Valence bonds for a Heisenberg magnet on a trigonal bipyramid

Site i has spin sᵢ and spin vector Sᵢ (ħ = 1). Enclose the lowest level E₀ of total spin 1/2, for
  (a) H = S₁·S₂ + S₁·S₃ + S₁·S₄ + S₁·S₅ + S₂·S₃ + S₂·S₄ + S₂·S₅ + S₃·S₄ + S₃·S₅, with all spins 1/2
  (b) H = 2S₁·S₂ + 2S₁·S₃ + 3S₁·S₄ + 3S₁·S₅ + 2S₂·S₃ + 3S₂·S₄ + 3S₂·S₅ + 3S₃·S₄ + 3S₃·S₅, with all spins 1/2
  (c) H = S₁·S₂ + S₁·S₃ + 2S₁·S₄ + 2S₁·S₅ + S₂·S₃ + 2S₂·S₄ + 2S₂·S₅ + 2S₃·S₄ + 2S₃·S₅, with all spins 1/2
  (d) H = 2S₁·S₂ + 2S₁·S₃ + S₁·S₄ + S₁·S₅ + 2S₂·S₃ + S₂·S₄ + S₂·S₅ + S₃·S₄ + S₃·S₅, with all spins 1/2

(a) Let (i j) be the singlet ↑ᵢ↓ⱼ − ↓ᵢ↑ⱼ, and let the unpaired spin point up. A basis is a = (1 2)(3 4), b = (2 3)(4 5), c = (1 2)(4 5), d = (1 4)(2 3), e = (2 5)(3 4). The operator Tᵢⱼ = ½ − 2Sᵢ·Sⱼ is 1 minus the swap, and crossed bonds reduce by (1 3)(2 4) = (1 2)(3 4) + (1 4)(2 3) and (1 3)↑₂ = (1 2)↑₃ + (2 3)↑₁. It turns a, b, c, d, e into
  T₁₂: 2a, −c, 2c, −a, −a
  T₁₃: a + d, b + c, b + c, a + d, −a − b − c − d
  T₁₄: −d, −d, a + b + c + d + e, 2d, a + b + c + d + e
  T₁₅: a + e, b + d, −a − b − d − e, b + d, a + e
  T₂₃: −d, 2b, −b, 2d, −b
  T₂₄: a + d, b + e, −a − b − d − e, a + d, b + e
  T₂₅: −e, −e, a + b + c + d + e, a + b + c + d + e, 2e
  T₃₄: 2a, −e, −a, −a, 2e
  T₃₅: a + c, b + e, a + c, −a − b − c − e, b + e
Here H = 9/4 + K/2 with K = −T₁₂ − T₁₃ − T₁₄ − T₁₅ − T₂₃ − T₂₄ − T₂₅ − T₃₄ − T₃₅, and
  Ka = −8a − c
  Kb = −6b
  Kc = −6c
  Kd = −b − 8d
  Ke = −b − 8e

The characteristic polynomial is x⁵ + 36x⁴ + 516x³ + 3680x² + 13056x + 18432 = (x + 6)²(x + 8)³. The lowest root is −8. Hence E₀ = −7/4 = −1.75. The best single pairing, (1 5)(2 4), has −3/2, so resonance supplies about 14% of E₀. An eigenvector is 2a + c.

(b) Here H = 6 + K/2 with K = −2T₁₂ − 2T₁₃ − 3T₁₄ − 3T₁₅ − 2T₂₃ − 3T₂₄ − 3T₂₅ − 3T₃₄ − 3T₃₅, and
  Ka = −21a − 3c
  Kb = −15b
  Kc = −15c
  Kd = −3b − 21d
  Ke = −2a − 5b − c − d − 24e

The characteristic polynomial is x⁵ + 96x⁴ + 3654x³ + 68904x² + 643545x + 2381400 = (x + 15)²(x + 21)²(x + 24). The lowest root is −24. Hence E₀ = −6. The best single pairing, (1 5)(2 4), has −9/2, so resonance supplies about 25% of E₀. An eigenvector is 2a + 2b + c + d + 3e.

(c) Here H = 15/4 + K/2 with K = −T₁₂ − T₁₃ − 2T₁₄ − 2T₁₅ − T₂₃ − 2T₂₄ − 2T₂₅ − 2T₃₄ − 2T₃₅, and
  Ka = −13a − 2c
  Kb = −9b
  Kc = −9c
  Kd = −2b − 13d
  Ke = −2a − 4b − c − d − 16e

The characteristic polynomial is x⁵ + 60x⁴ + 1422x³ + 16636x² + 96057x + 219024 = (x + 9)²(x + 13)²(x + 16). The lowest root is −16. Hence E₀ = −17/4 = −4.25. The best single pairing, (1 5)(2 4), has −3, so resonance supplies about 29% of E₀. An eigenvector is 2a + 2b + c + d + 3e.

(d) Here H = 3 + K/2 with K = −2T₁₂ − 2T₁₃ − T₁₄ − T₁₅ − 2T₂₃ − T₂₄ − T₂₅ − T₃₄ − T₃₅, and
  Ka = −11a − c
  Kb = −9b
  Kc = −9c
  Kd = −b − 11d
  Ke = 2a + b + c + d − 8e

The characteristic polynomial is x⁵ + 48x⁴ + 918x³ + 8744x² + 41481x + 78408 = (x + 8)(x + 9)²(x + 11)². The lowest root is −11. Hence E₀ = −5/2 = −2.5. The best single pairing, (1 4)(2 3), has −9/4, so resonance supplies about 10% of E₀. An eigenvector is 2a + c.